Squares of differential operators for a quartic dispersion

(a) On the line, with p = −i d/dx, let H = p⁴ + 3p² + (1/2)x⁴ + 3x². Enclose E₀, the infimum of ⟨H⟩.
(b) As in (a), with H = p⁴ + 3p² + x⁴ + 3x².
(c) As in (a), with H = p⁴ + 3p² + 6x⁴ + 3x².

Bounds are rounded outwards (lower ones down, upper ones up). Gaps and percentages come from the rounded numbers as printed.

(a) H is real, so take ψ real. Products are reduced by parts: ∫fψψ′ = −½∫f′ψ², ∫fψ′ψ″ = −½∫f′ψ′² and ∫fψψ″ = ∫(½f″ψ² − fψ′²).

The squares
  ‖ψ″ + (1/2)ψ‖² = ⟨p⁴ − p² + 1/4⟩
  (1/2)‖x²ψ − ψ‖² = ⟨(1/2)x⁴ − x² + 1/2⟩
  4‖ψ′ + xψ‖² = ⟨4p² + 4x² − 4⟩
add up to ⟨H − 13/4⟩, so E₀ ≥ 13/4 = 3.25.

Mixing xψ′ into the squares does better:
  ‖ψ″ + (7/10)x²ψ + (7/6)xψ′ + (2/3)ψ‖² = ⟨p⁴ − (7/180)px²p − (5/2)p² + (49/100)x⁴ − (91/60)x² + 16/15⟩
  (1/100)‖x²ψ + (5/3)xψ′‖² = ⟨(1/36)px²p + (1/100)x⁴ − (1/20)x²⟩
  (1/90)‖xψ′ − ψ‖² = ⟨(1/90)px²p + 1/45⟩
  (11/2)‖ψ′ + (10/11)xψ‖² = ⟨(11/2)p² + (50/11)x² − 5⟩
  (7/330)‖xψ‖² = ⟨(7/330)x²⟩
These add up to ⟨H − 176/45⟩, so E₀ ≥ 176/45 > 3.911.

The state e^(−x²/2) has ⟨p⁴⟩ = 3/4, ⟨p²⟩ = 1/2, ⟨x⁴⟩ = 3/4 and ⟨x²⟩ = 1/2, so E₀ ≤ 3/4 + 3/2 + 3/8 + 3/2 = 33/8 = 4.125.

The state (1 − x²/12)e^(−x²/3) has ⟨p⁴⟩ = 371/681, ⟨p²⟩ = 295/681, ⟨x⁴⟩ = 3537/3632 and ⟨x²⟩ = 525/908, so E₀ ≤ 371/681 + 295/227 + 3537/7264 + 1575/908 = 88603/21792 < 4.066.

So 3.911 ≤ E₀ ≤ 4.066, a gap of 3.8% of the height above the least value of H's Weyl symbol (4.04). Numerically (uncertified) E₀ ≈ 4.0405. On the same scale the lower bounds 3.250 and 3.911 miss it by 20% and 3.2%, and the upper bounds 4.125 and 4.066 by 2.1% and 0.63%.

(b) The squares
  ‖ψ″ + (1/2)ψ‖² = ⟨p⁴ − p² + 1/4⟩
  ‖x²ψ − (1/2)ψ‖² = ⟨x⁴ − x² + 1/4⟩
  4‖ψ′ + xψ‖² = ⟨4p² + 4x² − 4⟩
add up to ⟨H − 7/2⟩, so E₀ ≥ 7/2 = 3.5.

Mixing xψ′ into the squares does better:
  ‖ψ″ + x²ψ + (7/5)xψ′ + (7/10)ψ‖² = ⟨p⁴ − (1/25)px²p − (14/5)p² + x⁴ − (14/5)x² + 151/100⟩
  (1/25)‖xψ′ + (1/2)ψ‖² = ⟨(1/25)px²p − 1/100⟩
  (29/5)‖ψ′ + xψ‖² = ⟨(29/5)p² + (29/5)x² − 29/5⟩
These add up to ⟨H − 43/10⟩, so E₀ ≥ 43/10 = 4.3.

The state e^(−x²/2) has ⟨p⁴⟩ = 3/4, ⟨p²⟩ = 1/2, ⟨x⁴⟩ = 3/4 and ⟨x²⟩ = 1/2, so E₀ ≤ 3/4 + 3/2 + 3/4 + 3/2 = 9/2 = 4.5.

So 4.300 ≤ E₀ ≤ 4.500, a gap of 4.5% of the height above the least value of H's Weyl symbol (4.43). Numerically (uncertified) E₀ ≈ 4.4272. On the same scale the lower bounds 3.500 and 4.300 miss it by 21% and 2.9%, and the upper by 1.6%.

(c) The squares
  ‖ψ″ + (2/3)ψ‖² = ⟨p⁴ − (4/3)p² + 4/9⟩
  6‖x²ψ − (7/18)ψ‖² = ⟨6x⁴ − (14/3)x² + 49/54⟩
  (13/3)‖ψ′ + (17/13)xψ‖² = ⟨(13/3)p² + (289/39)x² − 17/3⟩
  (10/39)‖xψ‖² = ⟨(10/39)x²⟩
add up to ⟨H − 233/54⟩, so E₀ ≥ 233/54 > 4.31.

Mixing xψ′ into the squares does better:
  ‖ψ″ + (61/25)x²ψ + (11/5)xψ′ + ψ‖² = ⟨p⁴ − (1/25)px²p − (21/5)p² + (3721/625)x⁴ − (1403/125)x² + 92/25⟩
  (29/625)‖x²ψ + (20/29)xψ′ − (50/29)ψ‖² = ⟨(16/725)px²p + (29/625)x⁴ − (32/125)x² + 28/145⟩
  (13/725)‖xψ′ + (11/13)ψ‖² = ⟨(13/725)px²p − 22/9425⟩
  (36/5)‖ψ′ + (17/12)xψ‖² = ⟨(36/5)p² + (289/20)x² − 51/5⟩
  (3/100)‖xψ‖² = ⟨(3/100)x²⟩
These add up to ⟨H − 2057/325⟩, so E₀ ≥ 2057/325 > 6.32.

The state e^(−3x²/4) has ⟨p⁴⟩ = 27/16, ⟨p²⟩ = 3/4, ⟨x⁴⟩ = 1/3 and ⟨x²⟩ = 1/3, so E₀ ≤ 27/16 + 9/4 + 2 + 1 = 111/16 < 6.94.

So 6.32 ≤ E₀ ≤ 6.94, a gap of 9.2% of the height above the least value of H's Weyl symbol (6.71). Numerically (uncertified) E₀ ≈ 6.709. On the same scale the lower bounds 4.31 and 6.32 miss it by 36% and 5.8%, and the upper by 3.4%.